Casimir inequalities for the spin-(1, ½, 1, ½, ½) Heisenberg Lieb ladder

Each cell n ∈ ℤ has spins aₙ, bₙ, cₙ, dₙ and fₙ of lengths 1, ½, 1, ½ and ½ (ħ = 1), and

H = Σₙ [2 (aₙ·dₙ + dₙ·aₙ₊₁ + cₙ·fₙ + fₙ·cₙ₊₁) + 3 (aₙ·bₙ + bₙ·cₙ)].

Bound the ground-state energy per cell, e, in exact rationals by adding angular momenta.

Bounds and percentage ranges are rounded outwards (lower ends down, upper ends up). The gap and percentages come from the printed bounds.

Averaged over n, let x = ⟨aₙ·dₙ + cₙ·fₙ + dₙ·aₙ₊₁ + fₙ·cₙ₊₁⟩/4 and y = ⟨aₙ·bₙ + bₙ·cₙ⟩/2, so that e = 8x + 6y. A block here is two groups of spins, with one coupling inside each and one between them. The pairs in a group of total length A add up to [A(A + 1) − Σs(s + 1)]/2, and groups of lengths A ≥ B have a scalar product in [−B(A + 1), AB]. A block's lowest level, averaged over its images under the lattice's symmetries, is a linear inequality on the means, and a linear program combines these.

Single bonds give x ≥ −1 and y ≥ −1, so e ≥ −8 − 6 = −14.

Blocks of three spins:
- d₁·(a₁ + a₂) ≥ −½×(2 + 1), so x ≥ −3/4 (the last optimum had −1).
- b₁·(a₁ + c₁) ≥ −½×(2 + 1), so y ≥ −3/4 (was −1).
Then e = 8x + 6y ≥ −6 − 9/2 = −21/2 = −10.5. An optimal point is x = −3/4, y = −3/4. Such blocks of four, five or six gain nothing in x and y alone.

All two-group blocks of up to six among seven consecutive spins (ordered a₁, b₁, c₁, d₁, f₁, a₂, …), with 13 unknowns, stay at −21/2.

From above, take products of blocks in which two groups at full length are coupled to their least total spin. The projection theorem gives the moments, and a bond between blocks has their product. Periods of 1 and 2 cells were searched.
- Single spins, repeated every cell: point a₁, c₁ up and b₁, d₁, f₁ down. Then x = −1/2 and y = −1/2, so e ≤ −7.
- Pairs: nothing lower was found.
- Up to five spins, repeated every cell: couple a₁ + c₁ (spin 2) with b₁ to total spin 3/2, pointing up, so that, for example, ⟨a₁·b₁⟩ = −3/4, ⟨aᶻ₁⟩ = 9/10 and ⟨bᶻ₁⟩ = −3/10; point d₁, f₁ down. Then x = −9/20 and y = −3/4, so e ≤ −81/10 = −8.1.

Numerically, locally translation-invariant density matrices on 9 spins certify e ≥ −10.126 (1 s for the best cluster tried), and a matrix-product state of bond dimension 32 certifies e ≤ −9.830 (0.9 s). The gap between the rational bounds −21/2 and −81/10 is 2.40, about 24% of |e| ≈ 9.830. By the numerical bounds, the rational lower bound's own error is 15 to 28% of that gap.

The matrix-product state has x = −0.6917 and y = −0.7162 (uncertified). Its excess over −21/2, which includes its own error, is the sum of each inequality's slack times its multiplier:

inequality | slack | multiplier | product
x ≥ −3/4 | 0.0583 | 8 | 0.4664
y ≥ −3/4 | 0.0338 | 6 | 0.2028

These products, from the rounded means, add up to 0.6692.